Which solvable potential comes closest to a sum of two powers?

In the continuum in three dimensions, H = −∇² + V(r) (ħ = 1, mass ½), with V(r) = r − 0.2/√r. With n radial nodes, bound the levels (n = 0, ℓ = 0), (n = 1, ℓ = 0), (n = 1, ℓ = 1) and (n = 2, ℓ = 0) by pointwise comparison with solvable potentials. Errors, in brackets, are relative to the kinetic energy.

Bounds are rounded outwards (lower ones down, upper ones up). Errors and the gap come from the printed numbers.

Let U be V plus the centrifugal term. If U − W ≥ c everywhere, min–max puts each level above c plus W's level, and U − W ≤ c puts it below. Each c is proved in interval arithmetic, for rounded parameters. Only some of the forms tried are listed. On each side the last is the best, leaving aside any that barely improves on a simpler one. Errors are measured from the middle of the node count's interval.

For n = 0, ℓ = 0, U = r − 0.2/√r, and a validated node count gives 2.1617 < E < 2.1618, with a kinetic energy near 0.809.
- The Coulomb form, W = s(s − 1)/r² − b/r, has the level −b²/(2n + 2s)². With s = 1 and b = 1.62: W = −1.62/r and U − W ≥ 2.3667, tightest at r ≈ 1.2. Adding −(1.62/2)² ≈ −0.6561 gives E ≥ 1.710 (56%).
- The Pöschl–Teller form, W = α²s(s − 1)/sinh²(αr) − α²b(b + 1) sech²(αr), has the level −α²(b − s − 2n)² if b > s + 2n. With α = 0.4, s = 0.93 and b = 4.21: W = −0.010416/sinh²(0.4r) − 3.509456 sech²(0.4r) and U − W ≥ 3.8325, tightest at r ≈ 0.61 and 2.1. Adding −(0.4·3.28)² ≈ −1.7213 gives E ≥ 2.111 (6.3%).
- From below, the search found no gain from moving s away from 1 in the Coulomb form.
- The oscillator form, W = s(s − 1)/r² + b²r², has the level b(4n + 2s + 1). With s = 1 and b = 0.569: W = 0.323761r² and U − W ≤ 0.6132, tightest at r ≈ 1.6. Adding 0.569·3 ≈ 1.7070 gives E ≤ 2.321 (20%).
- The trigonometric Rosen–Morse form, W = s(s − 1)α²/sin²(αr) − bα cot(αr), has the level −b²/(2n + 2s)² + α²(n + s)² inside a wall at π/α. With α = 0.74, s = 1.36 and b = 1.81: W = 0.26810496/sin²(0.74r) − 1.3394 cot(0.74r) and U − W ≤ 1.7197, tightest at r ≈ 0.68 and 2.2. Adding 1.0064² − (1.81/2.72)² ≈ 0.5700 gives E ≤ 2.290 (16%).
- From above, the search found no gain from moving s away from 1 in the oscillator form.
The gap is 22%. This is how far the two best curves lie from U:
r | 0.39 | 0.82 | 1.5 | 2.2 | 3.2
probability inside r | 2% | 15% | 53% | 84% | 98%
Pöschl–Teller, below | 0.087 | 0.017 | 0.027 | 0.001 | 0.195
trigonometric Rosen–Morse, above | 0.448 | 0.016 | 0.052 | 0.0002 | 0.552

For n = 1, ℓ = 0, U = r − 0.2/√r, and a validated node count gives 3.9473 < E < 3.9474, with a kinetic energy near 1.39.
- Pöschl–Teller, with α = 0.27, s = 0.92 and b = 8.21: W = −0.00536544/sinh²(0.27r) − 5.51226789 sech²(0.27r) and U − W ≥ 5.9113, tightest at r ≈ 0.57 and 3.4. Adding −(0.27·5.29)² ≈ −2.0400 gives E ≥ 3.871 (5.5%).
- Oscillator, with s = 1 and b = 0.422: W = 0.178084r² and U − W ≤ 1.286, tightest at r ≈ 2.9. Adding 0.422·7 ≈ 2.954 gives E ≤ 4.24 (21%).
- Trigonometric Rosen–Morse, with α = 0.53, s = 1.55 and b = 2.96: W = 0.23946725/sin²(0.53r) − 1.5688 cot(0.53r) and U − W ≤ 2.677, tightest at r ≈ 0.66 and 3.6. Adding 1.3515² − (2.96/5.1)² ≈ 1.490 gives E ≤ 4.17 (16%).

For n = 1, ℓ = 1, U = r − 0.2/√r + 2/r², and a validated node count gives 4.7618 < E < 4.7619, with a kinetic energy near 1.65.
- Coulomb, with s = 2 and b = 6.88: W = 2/r² − 6.88/r and U − W ≥ 5.122, tightest at r ≈ 2.6. Adding −(6.88/6)² ≈ −1.315 gives E ≥ 3.80 (58%).
- Pöschl–Teller, with α = 0.2, s = 1.87 and b = 12.6: W = 0.065076/sinh²(0.2r) − 6.8544 sech²(0.2r) and U − W ≥ 7.7712, tightest at r ≈ 1.1 and 4.2. Adding −(0.2·8.73)² ≈ −3.0485 gives E ≥ 4.722 (2.4%).
- Oscillator, with s = 2 and b = 0.385: W = 2/r² + 0.148225r² and U − W ≤ 1.579, tightest at r ≈ 3.4. Adding 0.385·9 ≈ 3.465 gives E ≤ 5.05 (17%).
- Trigonometric Rosen–Morse, with α = 0.39, s = 2.79 and b = 5.99: W = 0.75960261/sin²(0.39r) − 2.3361 cot(0.39r) and U − W ≤ 3.2959, tightest at r ≈ 1.2 and 4.2. Adding 1.4781² − (5.99/7.58)² ≈ 1.5603 gives E ≤ 4.857 (5.8%).

For n = 2, ℓ = 0, U = r − 0.2/√r, and a validated node count gives 5.397 < E < 5.398, with a kinetic energy near 1.86.
- Pöschl–Teller, with α = 0.22, s = 0.94 and b = 11.6: W = −0.00272976/sinh²(0.22r) − 7.074144 sech²(0.22r) and U − W ≥ 7.424, tightest at r ≈ 0.49 and 4.5. Adding −(0.22·6.66)² ≈ −2.147 gives E ≥ 5.27 (6.9%).
- Oscillator, with s = 1 and b = 0.362: W = 0.131044r² and U − W ≤ 1.806, tightest at r ≈ 3.9. Adding 0.362·11 ≈ 3.982 gives E ≤ 5.79 (21%).
- Trigonometric Rosen–Morse, with α = 0.4, s = 1.92 and b = 4.93: W = 0.282624/sin²(0.4r) − 1.972 cot(0.4r) and U − W ≤ 3.672, tightest at r ≈ 0.81 and 4.9. Adding 1.568² − (4.93/7.84)² ≈ 2.063 gives E ≤ 5.74 (18%).

By these comparisons, the step from (n = 1, ℓ = 1) up to (n = 2, ℓ = 0) is between 0.41 and 1.02, which proves their order.